A two-dimensional electron and a repulsive charge in a magnetic field, with a flux line: moment bounds

In effective atomic units H = ½(p + A)² + 1/r in the continuum plane, with A_φ = 2r + 0.25/r and no spin. Enclose E, the lowest level that goes as e^(imφ) with m = −1 and vanishes at the origin.

Bounds are rounded outwards (lower ones down, upper ones up). Gaps and percentages come from the printed numbers.

The radial potential is (9/32)/r² + 1/r − 1.5 + 2r². Without the charge, the lowest radial function is g = r^(3/4) exp(−r²), at 2. Write E = 2 − b. Then b < 0, and g as a trial gives b ≥ −1.40 > −2.

The true radial function ψ is positive, so μⱼ = ∫rʲgψ dr are moments of a positive measure. Testing the equation against rʲg gives (b + 2j)μⱼ₊₁ = −μⱼ + ½j(j + 3/2)μⱼ₋₁. From μ₀ = 1,
  μ₁ = −1/b
  μ₂ = (−μ₁ + (5/4)μ₀)/(b + 2) = (4 + 5b)/[4b(2 + b)]
  μ₃ = (−μ₂ + (7/2)μ₁)/(b + 4) = (−32 − 19b)/[4b(2 + b)(4 + b)]
  μ₄ = (−μ₃ + (27/4)μ₂)/(b + 6) = (560 + 724b + 135b²)/[16b(2 + b)(4 + b)(6 + b)]
  μ₅ = (−μ₄ + 11μ₃)/(b + 8) = (−9008 − 7148b − 971b²)/[16b(2 + b)(4 + b)(6 + b)(8 + b)]
  μ₆ = (−μ₅ + (65/4)μ₄)/(b + 10) = (327232 + 441472b + 121144b² + 8775b³)/[64b(2 + b)(4 + b)(6 + b)(8 + b)(10 + b)]

So every Hankel determinant of the moments is positive. Each is cleared of positive factors here, and solved within the interval left so far.
  μ₀μ₂ − μ₁²: −8 + 5b² > 0, so b ≤ −1.2649.
  μ₁μ₃ − μ₂²: 192 + 104b − 64b² − 25b³ > 0, so b ≥ −1.3250.
  3×3, from μ₀ to μ₄: −3584 + 6912b + 14912b² + 2176b³ − 5496b⁴ − 2468b⁵ − 275b⁶ > 0, so b ≤ −1.3062.
  3×3, from μ₁ to μ₅: 5607424 + 9981440b + 4467968b² − 2016832b³ − 2627392b⁴ − 959720b⁵ − 149340b⁶ − 8425b⁷ > 0, so b ≥ −1.3085.
  4×4, from μ₀ to μ₆: 34406137856 + 90072940544b + 56109563904b² − 47394226176b³ − 77468012544b⁴ − 28706201600b⁵ + 8956407808b⁶ + 11855131648b⁷ + 4765583552b⁸ + 1029278784b⁹ + 127304448b¹⁰ + 8475000b¹¹ + 235125b¹² > 0, so b ≤ −1.3076.

To illustrate, take b a little off the final result. At b = −1.32, μ₁ to μ₅ are 0.757576, 0.724153, 0.719165, 0.890784 and 1.05090, and the matrix from μ₁ has pivots 0.758, 0.0270 and −1.2. At b = −1.29, μ₁ to μ₄ are 0.775194, 0.668741, 0.754405 and 0.798216, and the matrix from μ₀ has pivots 1.00, 0.0678 and −0.47. So both are excluded.

Exact root isolation continues this, with abs(b) taken at the last upper bound:
last moment | degree in b | b ≥ | b ≤ | gap/abs(b) | seconds
μ₂ | 2 | −1.40 | −1.26 | 0.11 | <0.001
μ₃ | 3 | −1.325 | −1.264 | 0.047 | 0.001
μ₄ | 6 | −1.325 | −1.306 | 0.015 | 0.002
μ₅ | 7 | −1.3085 | −1.3062 | 0.0018 | 0.003
μ₆ | 12 | −1.30845 | −1.30766 | 6.0e-4 | 0.006
μ₇ | 14 | −1.30778 | −1.30766 | 9.2e-5 | 0.007
μ₈ | 20 | −1.307780 | −1.307737 | 3.3e-5 | 0.01
μ₉ | 22 | −1.3077450 | −1.3077376 | 5.7e-6 | 0.01
μ₁₀ | 30 | −1.3077450 | −1.3077424 | 2.0e-6 | 0.03
μ₁₁ | 33 | −1.30774294 | −1.30774245 | 3.7e-7 | 0.04
So 3.30774245 ≤ E ≤ 3.30774294. First-order theory gives b ≈ −√2·Γ(5/4)/Γ(7/4) ≈ −1.3947, which overstates the repulsion by 6.6%.